Casimir bounds for V₁₀ as a 10-site fragment of the face-centred cubic lattice

All 10 sites are V⁴⁺ (s = 1/2). H = Σ J Sᵢ·Sⱼ over 13 bonds (model values, cm⁻¹):
J = 100 on 1–2, 1–6, 2–3, 2–6, 3–4, 3–6, 4–5, 6–9, 7–8, 7–10, 8–9, 8–10, 9–10
Bound E₀, the lowest of its 1024 energies, by splitting H into solvable pieces.

Bounds are rounded outwards (lower ones down, upper ones up). Gaps, the slack and its shares come from the printed numbers.

If H is a sum of pieces, E₀ is at least the sum of their lowest eigenvalues. S(A) sums the spins on the sites A, so S(A)² = Σ s(s+1) + 2Σ Sᵢ·Sⱼ. Two such spins of sizes a and b, coupled to c (written a ⊗ b → c), have S(A)·S(B) = [c(c+1) − a(a+1) − b(b+1)]/2. Images are under (8 10).

Minimizing each bond, E₀ ≥ −13×100×(1/2)×(1/2 + 1) = −975. That would need S₆·S(1,2,3,9) = −4×0.75 = −3, below its minimum −1.5.

A star is a site with some of its neighbours. A linear program shares the couplings among stars:
  100 S₂·S(1,3,6) ≥ −100×(1/2)×(3/2 + 1) = −125
  100 S₆·S(1,3,9) ≥ −100×(1/2)×(3/2 + 1) = −125
  50 S₈·S(7,9,10) ≥ −50×(1/2)×(3/2 + 1) = −62.5; likewise S₁₀·S(7,8,9)
  100 S₄·S(3,5) ≥ −100×(1/2)×(1 + 1) = −100
  50 S₈·S(7,9) ≥ −50×(1/2)×(1 + 1) = −50; likewise S₁₀·S(7,9)
Pairs in several pieces get their full J: 2×50 = 100 on 7–8, 8–9, 8–10 (and pairs equivalent by symmetry). So E₀ ≥ −125 − 125 − 2×62.5 − 100 − 2×50 = −575. No weights do better: ⟨Sᵢ·Sⱼ⟩ = −0.25 on 1–2, 2–6, 3–4, 3–6, 6–9, 8–10; −0.75 on 1–6, 2–3, 4–5; −0.5 on 7–8, 7–10, 8–9, 9–10 obeys all such inequalities at this energy. But it makes S(1,2,6)² = 2.25 + 2×(−2×0.25 − 0.75) = −0.25, below its minimum 0.75.

Adding triangles:
  100 S₉·S(6,8,10) ≥ −100×(1/2)×(3/2 + 1) = −125
  100 S₁·S(2,6) ≥ −100×(1/2)×(1 + 1) = −100
  50 S(2,3,6)² ≥ 50×(1/2)×(3/2) = 37.5
  100 S₄·S(3,5) ≥ −100×(1/2)×(1 + 1) = −100
  50 S(7,8,10)² ≥ 50×(1/2)×(3/2) = 37.5
Subtract the squares' s(s+1) terms, 300×0.75 = 225. So E₀ ≥ −125 − 100 + 37.5 − 100 + 37.5 − 225 = −475. Bicliques such as S(1,3)·S(2,6) gain nothing.

Any state's mean energy bounds E₀ from above. A collinear state with 2, 4, 6, 8, 10 down frustrates 2–6, 8–10 and gives −11×25 + 2×25 = −225. In a coupled state Sᵢ acts as gᵢS(A) (projection theorem), with g = 1 at first. Joining A to B adds the energy K times the product S(A)·S(B), where K = Σ J gᵢgⱼ over the bonds between them:
  Align S(1,3) to 1: g = 1/2.
  Align S(2,6) to 1: g = 1/2, inner bonds 100×0.25 = 25.
  Align S(7,9) to 1: g = 1/2.
  Align S(8,10) to 1: g = 1/2, inner bonds 100×0.25 = 25.
  S₄ with S₅, 1/2 ⊗ 1/2 → 0: product (0 − 0.75 − 0.75)/2 = −0.75, K = 100, energy −75.
  S(1,3) with S(2,6), 1 ⊗ 1 → 0: product (0 − 2 − 2)/2 = −2, K = 4×100×(1/2)×(1/2) = 100, energy −200.
  S(7,9) with S(8,10), 1 ⊗ 1 → 0: product (0 − 2 − 2)/2 = −2, K = 4×100×(1/2)×(1/2) = 100, energy −200.
So E₀ ≤ 2×25 − 75 − 2×200 = −425, with S = 0.

method | certified E₀ | relative gap to −445.60
13 bonds | ≥ −975.00 | 119%
+ 34 stars | ≥ −575.00 | 29%
+ 4 triangles | ≥ −475.00 | 6.6%
+ 2 bicliques | ≥ −475.00 | 6.6%
+ mixtures of S(A)², S(B)², S(A)·S(B) (1 s) | ≥ −475.00 | 6.6%
SDP, ⟨O†O⟩ ≥ 0 for O linear in the spins (37 moments, <0.1 s) | ≥ −675.01 | 51%
SDP, O quadratic (471 moments, 0.3 s) | ≥ −445.71 | 0.025%
collinear | ≤ −225.00 | 50%
coupled | ≤ −425.00 | 4.6%
diagonalization (blocks ≤ 90, <0.1 s) | −445.61 to −445.60 | 0

Uncertified ⟨Sᵢ·Sⱼ⟩, averaged over images, in the ground state (coupled state in brackets): −0.505 (−0.500) on 1–2, −0.457 (−0.500) on 1–6, −0.464 (−0.500) on 2–3, 0.231 (0.250) on 2–6, −0.226 (0.000) on 3–4, −0.435 (−0.500) on 3–6, −0.692 (−0.750) on 4–5, −0.226 (0.000) on 6–9, −0.499 (−0.500) on 7–8, −0.466 (−0.500) on 8–9, 0.250 (0.250) on 8–10. The last split's slack, −445.6 + 475 = 29.4, divides among its pieces by how far their means in that state (from unrounded correlations) exceed their minima:
piece | mean | minimum | share with images
100 S₉·S(6,8,10) | −115.9 | −125 | 31%
100 S₄·S(3,5) | −91.8 | −100 | 28%
50 S(2,3,6)² | 45.6 | 37.5 | 28%
100 S₁·S(2,6) | −96.2 | −100 | 13%
50 S(7,8,10)² | 37.73 | 37.5 | 1%
Rounding makes the shares total 101%.

Diagonalization finds S = 0 for the ground state. It puts other total spins, led by 1, above −385.08, so at least 60.52 cm⁻¹ higher.